Sturmian bounds for He₂H₆⁹⁺ as an uneven chain

Nuclei 1–8, of charges 1, 2, 1, 1, 1, 1, 2, 1, are fixed on the z axis at 0, 0.75, 1.5, 2, 2.75, 3.25, 4 and 4.75. An electron in ℝ³, at distances r₁, …, r₈ from them, has H = −½Δ − 1/r₁ − 2/r₂ − 1/r₃ − 1/r₄ − 1/r₅ − 1/r₆ − 2/r₇ − 1/r₈ in atomic units. We enclose its ground energy E.

Bounds are rounded outwards (lower ones down, upper ones up), and the ratios Mv/v up for E's lower bound and down for its upper one. Gaps and percentages of −E come from the printed bounds.

The point group D∞h makes the sites within {1,8}, {2,7}, {3,6} and {4,5} equivalent. The table gives the distances Rᵢⱼ, the potential of the other charges Zⱼ, and ⟨H⟩ (rounded up) in each nucleus's own 1s orbital. Distances, overlaps and matrices are shown rounded, but used unrounded.
site | to 1 | to 2 | to 3 | to 4 | to 5 | to 6 | to 7 | to 8 | Σ Zⱼ/Rᵢⱼ | 1s energy
1 | 0 | 0.75 | 1.5 | 2 | 2.75 | 3.25 | 4 | 4.75 | 5.22 | −4.55
2 | 0.75 | 0 | 0.75 | 1.25 | 2 | 2.5 | 3.25 | 4 | 5.23 | −6.88
3 | 1.5 | 0.75 | 0 | 0.5 | 1.25 | 1.75 | 2.5 | 3.25 | 7.81 | −5.86
4 | 2 | 1.25 | 0.5 | 0 | 0.75 | 1.25 | 2 | 2.75 | 7.60 | −5.94
Site 2 gives E ≤ −6.88, and merging all 10 units of charge gives E ≥ −50.

In the inner product of −½Δ + k²/2, k/rᵢ = Σₙ Pᵢₙ/n, where Pᵢₙ projects on the n² Sturmians of shell n about site i (hydrogen orbitals, all with exponent k). So H ≥ −k²/2 exactly when K = Σ ZᵢPᵢₙ/n is at most k (Birman–Schwinger). Past shell N, replacing 1/n by 1/(N+1) raises K and gives a lower bound on E, while replacing it by 0 gives an upper bound. As Σₙ Pᵢₙ = 1, either leaves a finite matrix.

For N = 1, K ≤ 5 + ½Σ ZᵢPᵢ₁, and that sum's nonzero eigenvalues are those of Mᵢⱼ = S(Rᵢⱼ)Zⱼ, with the overlap S(R) = (1+kR)e^(−kR). For a positive v, the top one lies between the least and greatest (Mv)ᵢ/vᵢ (Collatz–Wielandt). At k = 6.1, S(0.5) = 0.192, S(0.75) = 0.057, S(1.25) = 0.0042, S(1.5) = 0.0011 and the rest are under 0.0005. Here are M, with its columns summed over equivalent sites, and a v:
M | 1,8 | 2,7 | 3,6 | 4,5 | v | Mv/v
1 | 1.000 | 0.115 | 0.001 | <0.001 | 1 | 1.117
2 | 0.057 | 2.000 | 0.057 | 0.004 | 1 | 2.120
3 | 0.001 | 0.115 | 1.000 | 0.196 | 1 | 1.313
4 | <0.001 | 0.009 | 0.196 | 1.057 | 1 | 1.263
So K ≤ 5 + 2.120/2 ≤ 6.1, and E ≥ −18.605.
For the upper bound, K ≥ Σ ZᵢPᵢ₁. At k = 2.7, S(0.5) = 0.609, S(0.75) = 0.399, S(1.25) = 0.150, S(1.5) = 0.088, S(1.75) = 0.051, S(2) = 0.029, S(2.5) = 0.0091, S(2.75) = 0.0050, S(3.25) = 0.0015 and the rest are under 0.0005. Here are M, with its columns summed over equivalent sites, and a v:
M | 1,8 | 2,7 | 3,6 | 4,5 | v | Mv/v
1 | 1.000 | 0.799 | 0.089 | 0.034 | 12 | 2.731
2 | 0.400 | 2.003 | 0.408 | 0.179 | 23 | 2.706
3 | 0.089 | 0.817 | 1.051 | 0.759 | 20 | 2.726
4 | 0.034 | 0.357 | 0.759 | 1.399 | 18 | 2.721
So K reaches 2.706 ≥ 2.7, and E ≤ −3.645.

More shells, with k tuned, give these bounds in interval arithmetic. Only functions invariant under D∞h are needed, as the ground state is positive.
N | functions | tail 10/(N+1) | lower | upper | gap/(−E) | time
1 | 4 | 5 | −18.1 | −3.6 | 191% | 40 ms
2 | 12 | 10/3 | −11.4 | −4.8 | 87% | 40 ms
3 | 24 | 5/2 | −9.29 | −5.80 | 46% | 30 ms
4 | 40 | 2 | −8.41 | −6.39 | 27% | 40 ms
6 | 84 | 10/7 | −7.82 | −7.16 | 8.7% | 30 ms
8 | 144 | 10/9 | −7.69 | −7.44 | 3.3% | 60 ms
12 | 312 | 10/13 | −7.632 | −7.579 | 0.70% | 0.2 s
16 | 544 | 10/17 | −7.622 | −7.602 | 0.26% | 0.4 s
20 | 840 | 10/21 | −7.6187 | −7.6087 | 0.13% | 1.0 s
From N = 12 to 20 the gap falls like N^−3.3. The upper bound passes site 2's −6.88 by N = 6. An uncertified Ritz calculation in 398 Gaussians gives −7.615.

A cut only misprices the weight beyond it. Here, uncertified, are the N = 20 trial state's weights ⟨Pᵢₙ⟩ in percent, the Gaussians' ⟨1/rᵢ⟩ = −∂E/∂Zᵢ, and the same derivative of the N = 2 lower bound.
site | n=1 | 2 | 3 | 4 | 5 | 6 | n>6 | ⟨1/rᵢ⟩ | at N=2
1 | 1.7 | 7.1 | 13.1 | 13.1 | 11.6 | 11.5 | 41.9 | 0.542 | 1.59
2 | 17.4 | 13.3 | 13.4 | 11.8 | 10.7 | 10.0 | 23.4 | 0.949 | 2.82
3 | 24.4 | 21.6 | 17.1 | 9.9 | 11.8 | 5.7 | 9.5 | 1.18 | 1.64
4 | 24.0 | 24.2 | 23.0 | 11.7 | 9.6 | 1.9 | 5.6 | 1.22 | 1.49
So ⟨−½Δ⟩ ≈ −7.615 + 2×0.542 + 4×0.949 + 2×1.18 + 2×1.22 ≈ 2.1. Cutting only some sites from 20 shells to 2 drops the lower bound from −7.619 to −8.683 for {2,7} (14% of −E), −8.374 for {1,8} (9.9%), −7.950 for {3,6} (4.4%) and −7.904 for {4,5} (3.7%).

Multiplying every length by t, at N = 20, with the nuclear repulsion U ≥ 31.08/t:
t | E | gap/(−E) | E + U at least
0.25 | [−19.3973, −19.3947] | 0.013% | 104
0.5 | [−12.4480, −12.4439] | 0.033% | 49.7
0.75 | [−9.3756, −9.3692] | 0.068% | 32.0
1 | [−7.6187, −7.6087] | 0.13% | 23.4
1.25 | [−6.482, −6.464] | 0.28% | 18.3
1.5 | [−5.694, −5.666] | 0.49% | 15.0
2 | [−4.716, −4.646] | 1.5% | 10.8
E rises with t (Lieb–Simon), so each row's lower bound holds out to the next, starting from −50 at t = 0. That keeps E + U above He⁺'s −2 for all t ≤ 2.